A correlation in the Ising antiferromagnet in a field on the rutile net

The infinite rutile net has sites A to F in each cell (x,y,z). The bonds are A–B(1,0,0), A–C(0,−1,0), A–D, A–D(0,0,−1), A–E, A–E(0,0,−1), B–F, B–F(0,0,−1), C–F, C–F(0,0,−1), D–F(1,−1,0), E–F and their translates, where a bare letter means cell 0. Each site has a spin + or −, and δᵢⱼ is 1 for equal spins and 0 otherwise, while uᵢ is 1 for + and 0 for −. The Boltzmann weight has a factor (2/3)^δᵢⱼ for each bond and 4^uᵢ for each site. Up to a shift of the energy's zero, that is H = −ΣJσᵢσⱼ − hΣσᵢ with βJ = −0.203 and βh = 0.693. Bound ⟨δᵢⱼ⟩ on sites B and C(−1,−1,0), averaged over the lattice's symmetries, in any periodic Gibbs state.

Bounds are rounded outwards (lower ones down, upper ones up), and the gaps between them come from the printed numbers.

Averaging over lattice symmetries keeps a state Gibbs. In a Gibbs state any finite set of free sites has Boltzmann probabilities given its boundary (the Dobrushin–Lanford–Ruelle equations), but the boundary's distribution is unknown. So any quantity's average lies between its least and greatest conditional mean, and terms that average to zero by symmetry may be added to it first. The tables give these conditional means, with one boundary state for each distinct row of means, and in each ⟨X⟩ is the wanted average.

Let site 0 = A be free, with the boundary 1 = B(1,0,0), 2 = C(0,−1,0), 3 = D, 4 = D(0,0,−1), 5 = E, 6 = E(0,0,−1). Take X = δ₁₂.
boundary | odds +:− | X
++++++ | 256:729 | 1
+−++++ | 64:81 | 0
X is least at +−++++, so ⟨X⟩ ≥ 0. X is greatest at ++++++, so ⟨X⟩ ≤ 1.

Let sites 0 = A and 1 = B(1,0,0) be free, with the boundary 2 = C(0,−1,0), 3 = D, 4 = D(0,0,−1), 5 = E, 6 = E(0,0,−1), 7 = F(1,0,0), 8 = F(1,0,−1). Take X = δ₁₂, Y = u₁, V = u₂ and W = (u₂ + u₃ + u₄ + u₅ + u₆)/5. By symmetry ⟨Y⟩ = ⟨V⟩ and ⟨Y⟩ = ⟨W⟩.
boundary | odds ++:+−:−+:−− | X | Y | V | W | X + (4/11)(Y − V) + (2/7)(Y − W) | X + (8/11)(Y − V) − (1/69)(Y − W)
+++++++ | 2048:1728:5832:2187 | 0.66808 | 0.66808 | 1 | 1 | 0.453 | 0.431
++++++− | 512:192:1458:243 | 394/481 | 394/481 | 1 | 1 | 0.702 | 0.690
+++++−− | 768:128:2187:162 | 591/649 | 591/649 | 1 | 1 | 0.853 | 0.84693
++++−++ | 512:432:648:243 | 232/367 | 232/367 | 1 | 4/5 | 0.450 | 0.367
++++−+− | 128:48:162:27 | 58/73 | 58/73 | 1 | 4/5 | 0.718 | 0.645
++++−−− | 192:32:243:18 | 87/97 | 87/97 | 1 | 4/5 | 0.887 | 0.821
+++−−++ | 128:108:72:27 | 40/67 | 40/67 | 1 | 3/5 | 0.4496 | 0.304
+++−−+− | 32:12:18:3 | 10/13 | 10/13 | 1 | 3/5 | 0.734 | 0.599
+++−−−− | 48:8:27:2 | 15/17 | 15/17 | 1 | 3/5 | 0.920 | 0.793
++−−−++ | 32:27:8:3 | 4/7 | 4/7 | 1 | 2/5 | 0.465 | 0.257
++−−−+− | 24:9:6:1 | 3/4 | 3/4 | 1 | 2/5 | 0.759 | 0.563
++−−−−− | 108:18:27:2 | 27/31 | 27/31 | 1 | 2/5 | 0.959 | 0.770
+−−−−++ | 288:243:32:12 | 64/115 | 64/115 | 1 | 1/5 | 0.497 | 0.229
+−−−−+− | 216:81:24:4 | 48/65 | 48/65 | 1 | 1/5 | 0.797 | 0.540
+−−−−−− | 486:81:54:4 | 108/125 | 108/125 | 1 | 1/5 | 1.004 | 0.755
−++++++ | 512:432:648:243 | 135/367 | 232/367 | 0 | 4/5 | 0.550 | 0.830
−+++++− | 128:48:162:27 | 15/73 | 58/73 | 0 | 4/5 | 0.493 | 0.783
−++++−− | 192:32:243:18 | 10/97 | 87/97 | 0 | 4/5 | 0.457 | 0.754
−+++−++ | 128:108:72:27 | 27/67 | 40/67 | 0 | 3/5 | 0.619 | 0.837
−+++−+− | 32:12:18:3 | 3/13 | 10/13 | 0 | 3/5 | 0.559 | 0.788
−+++−−− | 48:8:27:2 | 2/17 | 15/17 | 0 | 3/5 | 0.519 | 0.755
−++−−++ | 32:27:8:3 | 3/7 | 4/7 | 0 | 2/5 | 0.685 | 0.842
−++−−+− | 24:9:6:1 | 1/4 | 3/4 | 0 | 2/5 | 0.623 | 0.790
−++−−−− | 108:18:27:2 | 4/31 | 27/31 | 0 | 2/5 | 0.580 | 0.756
−+−−−++ | 288:243:32:12 | 51/115 | 64/115 | 0 | 1/5 | 0.748 | 0.843
−+−−−+− | 216:81:24:4 | 17/65 | 48/65 | 0 | 1/5 | 0.684 | 0.791
−+−−−−− | 486:81:54:4 | 17/125 | 108/125 | 0 | 1/5 | 0.640 | 0.755
−−−−−++ | 2592:2187:128:48 | 447/991 | 544/991 | 0 | 0 | 0.808 | 0.842
−−−−−+− | 1944:729:96:16 | 149/557 | 408/557 | 0 | 0 | 0.743 | 0.790
−−−−−−− | 4374:729:216:16 | 0.140 | 0.860 | 0 | 0 | 0.698 | 0.753
X + (4/11)(Y − V) + (2/7)(Y − W) is least at +++−−++, so ⟨X⟩ ≥ 0.4496. X + (8/11)(Y − V) − (1/69)(Y − W) is greatest at +++++−−, so ⟨X⟩ ≤ 0.8470.

Using every such identity gives a linear program for the boundary states' probabilities. Each row below adds one set of free sites, which replaces any that it contains. Gaps are relative to |⟨δᵢⱼ⟩ − 1/2|, the distance from random states, which is 0.162 at the last row's midpoint.
region added | unknowns | ⟨δᵢⱼ⟩ ≥ | ⟨δᵢⱼ⟩ ≤ | gap | time
each single site | 27 | 0.473 | 1.000 | 325% | 0.02 s
A, B(1,0,0) | 48 | 0.568 | 0.736 | 104% | 0.01 s
D(0,0,−1), A | 144 | 0.597 | 0.732 | 83% | 0.07 s
D(0,0,−1), E(0,0,−1), A | 108 | 0.598 | 0.731 | 82% | 0.05 s
C(0,−1,0), A, B(1,0,0) | 118 | 0.634 | 0.685 | 31% | 0.06 s
D(0,0,−1), E(0,0,−1), A, B(1,0,0) | 218 | 0.636 | 0.682 | 28% | 0.1 s
D(0,0,−1), E(0,0,−1), A, D, E | 290 | 0.640 | 0.682 | 26% | 0.3 s
D(0,0,−1), E(0,0,−1), A, D, E, B(1,0,0) | 234 | 0.640 | 0.682 | 26% | 0.3 s
D(0,0,−1), E(0,0,−1), C(0,−1,0), A, D, E, B(1,0,0) | 216 | 0.641 | 0.682 | 25% | 0.6 s

In row 7, the range is [0.509, 0.838] from one region and its own symmetries alone, [0.603, 0.695] with identities between single sites and [0.640, 0.682] with those between pairs. The largest shifts, in total variation, that each neighbour alone can cause in a site's distribution sum to as much as 6×144/725 ≈ 1.19, so Dobrushin's criterion does not apply. With the weight (2/3)^(δᵢⱼ) changed to w^(δᵢⱼ), row 7 gives [0.499, 0.979] at w = 1/3, [0.837, 0.880] at w = 1/2, [0.630, 0.641] at w = 4/5 and [0.643, 0.647] at w = 7/8.